Barta and Temple with polynomials for a quadratic-plus-quartic potential in a disc

(a) A particle in the unit disc, with ψ = 0 on the boundary, has H = −∇² + V with V = 2r⁴ − 30r² (ħ²/2m = 1). E₀ is its lowest energy with angular momentum ℓ = 1. Enclose E₀.
(b) As in (a), with V = 8r⁴ − 30r².
(c) As in (a), with V = 30r⁴ − 30r².

Bounds are rounded outwards (lower ones down, upper ones up), the second level without V is rounded down, and energy variances are rounded up. Gaps and percentages come from the rounded numbers as printed.

(a) Writing ψ = re^(iθ)f(r) makes f a radial function in 4 dimensions, with ∇²f = f″ + 3f′/r and weight r³.

If f > 0 inside, Barta's inequality gives E₀ ≥ inf U, where U = Hf/f.

For f = (1 − r²)(1 − r²/3) = 1 − 4r²/3 + r⁴/3, Hf = 32/3 − 38r² + 42r⁴ − 38r⁶/3 + 2r⁸/3, and
  (1 − r)(1 + r)(3 − r²)(U − 26/25) = 722/25 − 2746r²/25 + 3124r⁴/25 − 38r⁶ + 2r⁸ = (r² − 3/5)²[(1 − r²)(168/5 − 2r²) + 1771/50] + (25/2)(r² − 71/125)² ≥ 0
so E₀ ≥ 26/25 = 1.04.

For f = (1 − r²)(1 + 2r²/5 − 3r⁴/5) = 1 − 3r²/5 − r⁴ + 3r⁶/5, Hf = 24/5 − 6r² − 44r⁴/5 + 144r⁶/5 − 20r⁸ + 6r¹⁰/5, and
  (1 + r²)(5 − 3r²)(U − 29/8) = 47/8 − 53r²/4 − 313r⁴/8 + 94r⁶ − 6r⁸ = r²(r² − 5/12)²(89 − 6r²) + (433/12)(r² − 2/5)² + 61/600 + 119r²/720 ≥ 0
so E₀ ≥ 29/8 = 3.625.

Without V the second level of this sector is j² > 49, with j the second zero of the Bessel function of order 1. As
  V + 28 = 28 − 30r² + 2r⁴ = (1 − r²)(28 − 2r²) ≥ 0
H's second level is E₁ ≥ 49 − 28 = 21 = ρ. If E₁ ≥ ρ, then (H − E₀)(H − ρ) ≥ 0, so a state of mean energy η < ρ and variance σ² gives Temple's bounds η − σ²/(ρ − η) ≤ E₀ ≤ η.

For f = 1 − 3r²/4 − 3r⁴/4 + r⁶/2, (H − 4)f = 2 − 9r² + 7r⁴/2 + 19r⁶ − 33r⁸/2 + r¹⁰. Averaging over the normalized measure, ⟨rⁿ⟩ = 4/(n + 4). Then
  ‖f‖² = ⟨1 − 3r²/2 − 15r⁴/16 + 17r⁶/8 − 3r⁸/16 − 3r¹⁰/4 + r¹²/4⟩ = 1 − 1 − 15/32 + 17/20 − 1/16 − 3/14 + 1/16 = 187/1120
  (f, (H − 4)f) = ⟨2 − 21r²/2 + 35r⁴/4 + 193r⁶/8 − 303r⁸/8 + 7r¹⁰/8 + 169r¹²/8 − 9r¹⁴ + r¹⁶/2⟩ = 2 − 7 + 35/8 + 193/20 − 101/8 + 1/4 + 169/32 − 2 + 1/10 = 1/32
  ‖(H − 4)f‖² = ⟨4 − 36r² + 95r⁴ + 13r⁶ − 1583r⁸/4 + 434r¹⁰ + 455r¹²/2 − 620r¹⁴ + 1241r¹⁶/4 − 33r¹⁸ + r²⁰⟩ = 4 − 24 + 95/2 + 26/5 − 1583/12 + 124 + 455/8 − 1240/9 + 1241/20 − 6 + 1/6 = 7/72
so η = 4 + (1/32)/(187/1120) = 783/187 and σ² = (7/72)/(187/1120) − (35/187)² < 0.548. Thus E₀ ≥ 783/187 − 0.548/(21 − 783/187) > 4.1545.

So 4.1545 ≤ E₀ ≤ 4.1872, a gap of 0.21% of the kinetic energy (15.5). Numerically (uncertified) E₀ ≈ 4.18099. On the same scale the lower bounds 1.0400, 3.6250 and 4.1545 miss it by 20%, 3.6% and 0.17%, and the upper by 0.040%.

(b) For f = (1 − r²)(1 − r²/4) = 1 − 5r²/4 + r⁴/4, Hf = 10 − 36r² + 91r⁴/2 − 35r⁶/2 + 2r⁸, and
  (2 − r)(1 − r)(1 + r)(2 + r)(U − 14/5) = 144/5 − 130r² + 896r⁴/5 − 70r⁶ + 8r⁸ = (r² − 1/2)²[(1 − r²)(54 − 8r²) + 306/5] + 7r²/10 ≥ 0
so E₀ ≥ 14/5 = 2.8.

For f = (1 − r²)(1 − r⁴/3) = 1 − r² − r⁴/3 + r⁶/3, Hf = 8 − 22r² + 22r⁴ + 2r⁶ − 38r⁸/3 + 8r¹⁰/3, and
  (3 − r⁴)(U − 22/5) = 54/5 − 42r² + 142r⁴/5 + 30r⁶ − 8r⁸ = (r² − 1/2)²[r²(22 − 8r²) + 743/60] + (2401/60)(r² − 43/98)² ≥ 0
so E₀ ≥ 22/5 = 4.4.

As
  V + 22 = 22 − 30r² + 8r⁴ = (1 − r²)(22 − 8r²) ≥ 0
H's second level is E₁ ≥ 49 − 22 = 27 = ρ.

For f = 1 − r² − r⁴/3 + r⁶/3, (H − 5)f = 3 − 17r² + 71r⁴/3 + r⁶/3 − 38r⁸/3 + 8r¹⁰/3. Averaging over the normalized measure, ⟨rⁿ⟩ = 4/(n + 4). Then
  ‖f‖² = ⟨1 − 2r² + r⁴/3 + 4r⁶/3 − 5r⁸/9 − 2r¹⁰/9 + r¹²/9⟩ = 1 − 4/3 + 1/6 + 8/15 − 5/27 − 4/63 + 1/36 = 551/3780
  (f, (H − 5)f) = ⟨3 − 20r² + 119r⁴/3 − 50r⁶/3 − 239r⁸/9 + 208r¹⁰/9 + 5r¹²/3 − 46r¹⁴/9 + 8r¹⁶/9⟩ = 3 − 40/3 + 119/6 − 20/3 − 239/27 + 416/63 + 5/12 − 92/81 + 8/45 = 491/11340
  ‖(H − 5)f‖² = ⟨9 − 102r² + 431r⁴ − 2408r⁶/3 + 4255r⁸/9 + 4162r¹⁰/9 − 6211r¹²/9 + 1060r¹⁴/9 + 1460r¹⁶/9 − 608r¹⁸/9 + 64r²⁰/9⟩ = 9 − 68 + 431/2 − 4816/15 + 4255/27 + 8324/63 − 6211/36 + 2120/81 + 292/9 − 1216/99 + 32/27 = 18059/124740
so η = 5 + (491/11340)/(551/3780) = 8756/1653 and σ² = (18059/124740)/(551/3780) − (491/1653)² < 0.905. Thus E₀ ≥ 8756/1653 − 0.905/(27 − 8756/1653) > 5.255.

So 5.255 ≤ E₀ ≤ 5.298, a gap of 0.28% of the kinetic energy (15.2). Numerically (uncertified) E₀ ≈ 5.2861. On the same scale the lower bounds 2.800, 4.400 and 5.255 miss it by 16%, 5.8% and 0.20%, and the upper by 0.078%.

(c) For f = (1 − r²)(1 − r²/2) = 1 − 3r²/2 + r⁴/2, Hf = 12 − 42r² + 75r⁴ − 60r⁶ + 15r⁸, and
  (2 − r²)(U − 23/3) = 26/3 − 157r²/3 + 90r⁴ − 30r⁶ = (r² − 1/3)²(231/4 − 30r²) + (49/4)(r² − 3/7)² ≥ 0
so E₀ ≥ 23/3 > 7.666.

As
  V + 15/2 = 15/2 − 30r² + 30r⁴ = 30(r² − 1/2)² ≥ 0
H's second level is E₁ ≥ 49 − 15/2 > 41 = ρ.

For f = 1 − 3r²/2 + r⁴/2, (H − 9)f = 3 − 57r²/2 + 141r⁴/2 − 60r⁶ + 15r⁸. Averaging over the normalized measure, ⟨rⁿ⟩ = 4/(n + 4). Then
  ‖f‖² = ⟨1 − 3r² + 13r⁴/4 − 3r⁶/2 + r⁸/4⟩ = 1 − 2 + 13/8 − 3/5 + 1/12 = 13/120
  (f, (H − 9)f) = ⟨3 − 33r² + 459r⁴/4 − 180r⁶ + 561r⁸/4 − 105r¹⁰/2 + 15r¹²/2⟩ = 3 − 22 + 459/8 − 72 + 187/4 − 15 + 15/8 = 0
  ‖(H − 9)f‖² = ⟨9 − 171r² + 4941r⁴/4 − 8757r⁶/2 + 33921r⁸/4 − 9315r¹⁰ + 5715r¹² − 1800r¹⁴ + 225r¹⁶⟩ = 9 − 114 + 4941/8 − 8757/5 + 11307/4 − 18630/7 + 5715/4 − 400 + 45 = 83/280
so η = 9 and σ² = (83/280)/(13/120) = 249/91. Thus E₀ ≥ 9 − (249/91)/(41 − 9) = 25959/2912 > 8.914.

So 8.914 ≤ E₀ ≤ 9.000, a gap of 0.58% of the kinetic energy (14.8). Numerically (uncertified) E₀ ≈ 8.9737. On the same scale the lower bounds 7.666 and 8.914 miss it by 8.8% and 0.40%, and the upper by 0.18%.